Beyond T2 with three-electron density matrices: formyl chloride (CHOCl), (6e, 6o)

The model geometry is planar Cs, with these bond lengths in Å: C–Cl 1.77; C–O 1.18; C–H 1.11. Angles: O–C–Cl 124°, H–C–Cl 110°. H is the Coulomb Hamiltonian of 6 electrons in the 6 natural orbitals of a ¹A′ CASSCF/cc-pVDZ solution, with 13 inner orbitals (11 a′, 2 a″) kept full. This finite model is defined by its integrals in double precision, and its lower bounds say nothing about the continuum.

Orbitals (Cs labels; main atomic weights):
1 (a′): σ(C–O); O 2p 63%, C 2p 21%
2 (a′): σ(C–Cl); Cl 3p 58%, C 2p 29%
3 (a″): π(C–O); O 2p 63%, C 2p 35%
4 (a″): π*(C–O); C 2p 59%, O 2p 35%
5 (a′): σ*(C–Cl, C–O); C 2s 31%, Cl 3p 27%, C 2p 20%
6 (a′): σ*(C–O); C 2p 44%, O 2p 17%, non-valence 14%

The determinant Φ with occupations |222000⟩ lies at −572.8111 hartree. E is H's lowest singlet eigenvalue, in millihartree (mEh) from there, and −E will be called the correlation energy. How much of the gap that the two-electron conditions leave do the four three-electron conditions close, and which of them matter?

Energy bounds are rounded outwards (lower ones down, upper ones up). The gaps and percentages that follow come from the printed numbers.

⟨H⟩ is linear in the one- and two-electron density matrices (the moments), so its minimum under conditions that every state obeys is a lower bound, here certified in interval arithmetic. The minimizing moments are called the optimum. With annihilators a, occupations n = a†a and their total N, ⟨B†B⟩ ≥ 0 for any linear combination B of monomials aa (D), a†a† (Q) or a†a (G). For aaa (T1) or a†aa (T2), the three-electron terms cancel in ⟨B†B + BB†⟩ ≥ 0. The moments are spin-invariant, and obey the sum rules ⟨X(N − 6)⟩ = ⟨XS_z⟩ = 0 for X = 1 or a†a.

Full CI (95 ¹A′ functions) gives a state Ψ with the leading weights |222000⟩ 0.949, |220200⟩ 0.023, |202020⟩ 0.0065, |121101⟩ 0.0056, |121110⟩ 0.0045, |202011⟩ 0.0030. Ψ proves E ≤ −91.5769 and is numerically exact, so a lower bound's gap to that is its own slack. With two-electron moments alone:
conditions | E ≥ | gap | gap over −E | seconds
DQG | −96.16 | 4.5831 | 5.0% | 0.1
DQG+T1 | −92.848 | 1.2711 | 1.4% | 0.2
DQG+T1+T2 | −91.7718 | 0.1949 | 0.21% | 0.8

T1 and T2 each ask only that a sum of two squares be positive. With three-electron moments as further unknowns, each square can be held positive alone: ⟨B†B⟩ ≥ 0 for B of type aaa (D3) and a†a†a† (Q3), which add up to T1, and a†aa (E3) and a†a†a (F3), which add up to T2. The sum rules, now also with X = a†a†aa, tie the 20 electron triples to the 15 pairs. The unknowns grow from 204 to 1,579, and the new conditions are matrices of these sizes, by spatial symmetry.
operators | a′ | a″
D3, Q3, spin 1/2 | 36 | 34
D3, Q3, spin 3/2 | 8 | 12
E3, F3, spin 1/2 | 112 | 104
E3, F3, spin 3/2 | 44 | 46

Each line below adds some of them to DQG+T1+T2. An eigenvalue is the least value of a condition's mean square over B with coefficients of norm 1, and the last column has those below −10⁻⁵ of the conditions left out, at the optimum found. That optimum is uncertified. Its three-electron moments do not enter ⟨H⟩ and need not be unique, so one violated inequality can sometimes be mended at no cost, even where the whole condition cannot.
added | E ≥ | gap over −E | share of the DQG+T1+T2 gap closed | seconds | eigenvalues
D3 and Q3 | −91.7718 | 0.21% | 0% | 5.7 | E3 −0.0016, F3 −0.0017
E3 | −91.5886 | 0.013% | 94% | 6.7 | Q3 −0.00013, F3 −0.00022
F3 | −91.5911 | 0.016% | 93% | 8.0 | D3 −0.00009, E3 −0.00015
E3 and F3 | −91.5791 | 0.0024% | 99% | 8.6 | –
all four | −91.5791 | 0.0024% | 99% | 9.9 | –

With D3 and Q3, the optimum violates F3, for example on orbitals 2 [σ(C–Cl)], 3 [π(C–O)], 4 [π*(C–O)] and 6 [σ*(C–O)]. Take B₁ = a†₄↑a†₆↑a₂↓ and B₂ = a†₂↑a†₃↑a₂↓.
rounded mean of | Ψ | optimum
B₁†B₁ = n₂↓(1−n₄↑)(1−n₆↑) = n₂↓ − n₂↓n₄↑ − n₂↓n₆↑ + n₂↓n₄↑n₆↑ | 0.953868 | 0.953528
B₂†B₂ = (1−n₂↑)n₂↓(1−n₃↑) | 0.000229 | 0.000162
B₁†B₂ = n₂↓a†₂↑a†₃↑a₆↑a₄↑ | −0.013141 | −0.013375
In the last column the cross term's size exceeds the Cauchy–Schwarz limit √(0.953528×0.000162) = 0.012429. For B = B₁ + 58B₂, ⟨B†B⟩ = 0.953528 + 3364×0.000162 − 116×0.013375 = −0.053004, against 0.199868 in Ψ. T2 lets this pass, because the optimum's ⟨BB†⟩ is about 2.3, which makes up for it. Imposing this 2×2 block alone gains next to nothing.

The optima can be compared with Ψ. In this selection, n with no arrow counts both spins, and S is an orbital's spin.
rounded mean of | Ψ | all four | DQG+T1+T2 | DQG
n₁ | 1.981 | 1.981 | 1.980 | 1.979
n₂ | 1.976 | 1.976 | 1.976 | 1.974
n₃ | 1.939 | 1.939 | 1.939 | 1.933
n₄ | 0.061 | 0.061 | 0.061 | 0.066
n₅ | 0.026 | 0.026 | 0.026 | 0.028
n₆ | 0.017 | 0.017 | 0.017 | 0.019
a†₄↑a†₄↓a₃↓a₃↑ | −0.152 | −0.152 | −0.152 | −0.158
a†₅↑a†₅↓a₂↓a₂↑ | −0.082 | −0.082 | −0.082 | −0.088
a†₆↑a†₆↓a₁↓a₁↑ | −0.038 | −0.038 | −0.039 | −0.047
S₃·S₄ | −0.007 | −0.007 | −0.007 | −0.006

So −91.5791 ≤ E ≤ −91.5769. The three-electron conditions divide the gap by about 0.1949/0.0022 = 89, for 12 times the run time.